Temple and Lehmann bounds for a potential that changes its power in the s wave

In the continuum in three dimensions, H = −∇² + V(r) (ħ = 1, mass ½), with V(r) = 4r²/√(1 + r²). Bound the lowest level E with ℓ = 0, using N-term polynomials in r times r e^(−1.5r) or in r² times r e^(−0.7r²) as reduced radial functions. Errors are relative to the kinetic energy.

Bounds are rounded outwards (lower ones down, upper ones up), and Temple's parameter ρ is rounded down. Errors and the gap come from the printed numbers.

Temple's bound, E ≥ ⟨H⟩ − σ²/(ρ − ⟨H⟩) with σ² = ⟨H²⟩ − ⟨H⟩², follows from (H − E)(H − ρ) ≥ 0. It needs a ρ above ⟨H⟩ and no higher than the rest of this sector's spectrum. Interval arithmetic shows V ≥ 15.222 − 0.00489171/sinh²(0.41r) − 14.84291061 sech²(0.41r). That Pöschl–Teller potential, a constant plus α²s(s − 1)/sinh²(αr) − α²b(b + 1) sech²(αr) with α = 0.41, s = 0.97 and b = 8.91, adds −α²(b − s − 2n)² to that constant for n nodes. It therefore has its second level at 15.222 − (0.41·5.94)² ≈ 9.291, so take ρ = 9.2. For reference, node counting gives 4.79880916 < E < 4.79880917, with a kinetic energy near 2.00. The tables give the N-term Ritz upper bound, that state's variance and Temple bound, and Lehmann's lower bound. Brackets give errors from the middle of the node count's interval.

For u = r e^(−1.5r), Hu/u = 3/r − 2.25 + 4r²/√(1 + r²). ⟨1/r⟩ = 3/2 = 1.5 and ⟨r²/√(1 + r²)⟩ ≈ 0.7371486, so ⟨H⟩ ≈ 5.19859. The square is 9/r² − 13.5/r + 5.0625 + 24r/√(1 + r²) − 18r²/√(1 + r²) + 16r⁴/(1 + r²), so ⟨H²⟩ ≈ 40.500 − 20.250 + 5.063 + 15.221 − 13.269 + 14.270 ≈ 41.535 and σ² ≈ 14.510. Temple subtracts 14.510/4.0014 ≈ 3.626.
With u normalized and ru added, the matrices of 1, H and H² are S ≈ [[1, 1], [1, 1.33333]], H ≈ [[5.19859, 5.0588], [5.0588, 8.61514]] and G ≈ [[41.5351, 20.0804], [20.0804, 69.2337]]. From the unrounded entries, Ritz's equation is λ² − 16.2870λ + 57.5856 ≈ 0. Lehmann's bound, the best Temple bound in the span, is the root below ρ of det(G − ρH − λ(H − ρS)), here λ² − 61.4834λ + 250.984 ≈ 0.
N | Ritz | its σ² | its Temple bound | Lehmann
1 | 5.20 (20%) | 14.5 | 1.57 (161%) | 1.57 (161%)
2 | 5.19 (20%) | 11.85 | 2.23 (128%) | 4.39 (20%)
3 | 4.885 (4.3%) | 1.13 | 4.62 (8.9%) | 4.745 (2.7%)
4 | 4.811 (0.61%) | 1.09 | 4.56 (12%) | 4.750 (2.4%)
6 | 4.8044 (0.28%) | 0.3844 | 4.716 (4.1%) | 4.7915 (0.37%)
8 | 4.79896 (0.0075%) | 0.0284 | 4.7925 (0.32%) | 4.7974 (0.070%)
At N = 8 (1.3 s), the Ritz state's innermost 1% of probability carries 85% of σ², and its outermost 1% carries 5%.

For u = r e^(−0.7r²), Hu/u = 4.2 − 1.96r² + 4r²/√(1 + r²). ⟨r²⟩ = 15/14 ≈ 1.071429 and ⟨r²/√(1 + r²)⟩ ≈ 0.6783516, so ⟨H⟩ ≈ 4.813406. The square is 17.64 − 16.464r² + 3.8416r⁴ + 33.6r²/√(1 + r²) − 15.68r⁴/√(1 + r²) + 16r⁴/(1 + r²), so ⟨H²⟩ ≈ 17.640000 − 17.640000 + 7.350000 + 22.792614 − 16.882018 + 10.027803 ≈ 23.28840 and σ² ≈ 0.11952. Temple subtracts 0.11952/4.3866 ≈ 0.02725.
Adding r²u gives S ≈ [[1, 1.07143], [1.07143, 1.91327]], H ≈ [[4.81341, 5.05664], [5.05664, 12.7137]] and G ≈ [[23.2884, 23.6843], [23.6843, 96.4564]]. From the unrounded entries, Ritz's equation is λ² − 14.4875λ + 46.5519 ≈ 0. Lehmann's is λ² − 16.6452λ + 56.7716 ≈ 0.
N | Ritz | its σ² | its Temple bound | Lehmann
1 | 4.814 (0.76%) | 0.120 | 4.786 (0.64%) | 4.786 (0.64%)
2 | 4.811 (0.61%) | 0.117 | 4.784 (0.74%) | 4.787 (0.59%)
3 | 4.79910 (0.015%) | 0.00607 | 4.7977 (0.055%) | 4.7978 (0.050%)
4 | 4.799028 (0.011%) | 0.00453 | 4.79799 (0.041%) | 4.79807 (0.037%)
6 | 4.798821 (0.00059%) | 0.000379 | 4.798734 (0.0038%) | 4.798738 (0.0036%)
8 | 4.7988104 (0.000062%) | 0.0000524 | 4.798798 (0.00056%) | 4.798798 (0.00056%)
At N = 8 (0.9 s), the Ritz state's innermost 1% of probability carries 12% of σ², and its outermost 1% carries 20%. The node count's ρ = 9.41 would take Lehmann's bound to 4.7987995 (0.00048%).

With ρ = 9.2, the tables give at best 4.798798 ≤ E ≤ 4.7988104, a gap of 0.00062%.